Three different atoms in a one-dimensional trap

Atoms A, B and C of masses 1, 4 and 1 move on a continuous line, each in a harmonic trap with ħ = ω = 1. Pairs repel by gδ(x − x′), with g(AB) = 10, g(AC) = 5 and g(BC) = 1. E is the third level of even parity of the internal motion, without the centre of mass's ½.

Bounds are rounded outwards (lower ones down, upper ones up). Gaps come from the printed numbers.

In mass-scaled coordinates this is a plane oscillator, where a pair of reduced mass μ makes a δ line of strength γ = g√μ: 10√(4/5) = 8.9443 for AB, 5√(1/2) = 3.5355 for AC and 1√(4/5) = 0.89443 for BC. Each ordering fills a wedge of angle φ, with cos²φ = (4/5) × (1/2)/1² = 2/5 (50.768°) for BAC, cos²φ = (4/5) × (4/5)/4² = 1/25 (78.463°) for ABC and cos²φ = (1/2) × (4/5)/1² = 2/5 (50.768°) for ACB. Free levels are 1, 3, 3, 3, 5, 5, 5, 5, …, and hard cores on all three pairs give 1 + 180°/50.768° in ACB, so 3 ≤ E ≤ 4.546.

In the free states with (2, 0), (1, 1) and (0, 2) quanta along and across AB, √π V = 8.9443 × [[1, 0, 0], [0, 0, 0], [0, 0, 1/2]] + 3.5355 × [[17/50, 0.0693, 9/25], [0.0693, 18/25, 0.2771], [9/25, 0.2771, 11/25]] + 0.89443 × [[0.4624, 0.1219, 0.0576], [0.1219, 0.1152, −0.2605], [0.0576, −0.2605, 0.9224]] ≈ [[10.560, 0.354, 1.324], [0.354, 2.649, 0.747], [1.324, 0.747, 6.853]], with eigenvalues 2.518, 6.521 and 11.023, so first order estimates 3 + 6.521/√π = 6.679, beyond even the hard-core value.

Weinstein weakens each line by letting it act on only n Hermite modes. With G their free resolvent, each negative eigenvalue of 1/γ + G(ε) is a level lifted above ε. Take ε = 3.35 and the mode exp(−x²/2), which leaves 2.85 for the motion across. On one line G = Γ(−1.175)/2Γ(−0.675) = −0.6786. Between lines √π G = Σⱼ C(2j, j) 4⁻ʲ cos²ʲφ/(2j + 1 − ε):
AB and AC: −1/2.35 − (1/5)/0.35 + (3/50)/1.65 + (1/50)/3.65 + (7/1000)/5.65 + …, so the whole series gives G = −0.5379
AB and BC: −1/2.35 − (1/50)/0.35 + (3/5000)/1.65 + 2.00×10⁻⁵/3.65 + 7.00×10⁻⁷/5.65 + …, so G = −0.2721
AC and BC: −1/2.35 − (1/5)/0.35 + (3/50)/1.65 + (1/50)/3.65 + (7/1000)/5.65 + …, so G = −0.5379.
On AB, AC and BC, 1/γ + G = [[0.1118 − 0.6786, −0.5379, −0.2721], [−0.5379, 0.2828 − 0.6786, −0.5379], [−0.2721, −0.5379, 1.1180 − 0.6786]], with eigenvalues −1.22, −0.0085 and 0.703. Of four free levels under 3.35, two can stay, so E ≥ 3.35. At 3.4, [[−0.456, −0.492, −0.263], [−0.492, −0.285, −0.492], [−0.263, −0.492, 0.550]] lifts one of four, too few.

Rayleigh–Ritz with polynomials in each wedge's polar coordinates gives upper bounds. Gaps are relative to the shift from 3, about 1.17.
n | trial functions | lower | upper | gap | time
1 | hard cores | 3.35 | 4.55 | 103% | 0.098 s
2 | 19 | 4.15 | 4.30 | 13% | 0.11 s
4 | 61 | 4.16741 | 4.16758 | 0.015% | 0.12 s
8 | 127 | 4.167530 | 4.167547 | 0.0015% | 0.12 s
16 | 271 | 4.1675418 | 4.1675463 | 0.00038% | 0.23 s
32 | 433 | 4.1675447 | 4.1675463 | 0.00014% | 0.61 s
So 4.1675447 ≤ E ≤ 4.1675463. Eight modes give 3.689 without AB (whose trial ⟨V⟩ is 0.151), 4.046 without AC (whose trial ⟨V⟩ is 0.110) and 4.078 without BC (whose trial ⟨V⟩ is 0.065).

The same methods enclose the other low levels of this symmetry.
level | free | bounds (lower at n = 8) | all cores hard
lowest | 1 | [2.6455, 2.6467] | 1 + 180°/78.463° ≈ 3.294 in ABC
second | 3 | [3.706373, 3.706446] | 1 + 180°/50.768° ≈ 4.546 in BAC
fourth | 3 | [4.5662, 4.5698] | 3 + 180°/78.463° ≈ 5.294 in ABC
fifth | 5 | [5.181172, 5.181178] | 1 + 360°/78.463° ≈ 5.588 in ABC
sixth | 5 | [5.65467, 5.65488] | 3 + 180°/50.768° ≈ 6.546 in BAC

Scaling all couplings:
g(AB), g(AC), g(BC) | lower at n = 16 | upper
1, 0.5, 0.1 | 3.3167724 | 3.3167819
5, 2.5, 0.5 | 3.907280 | 3.907304
20, 10, 2 | 4.3474968 | 4.3474973
100, 50, 10 | 4.5066013 | 4.5066022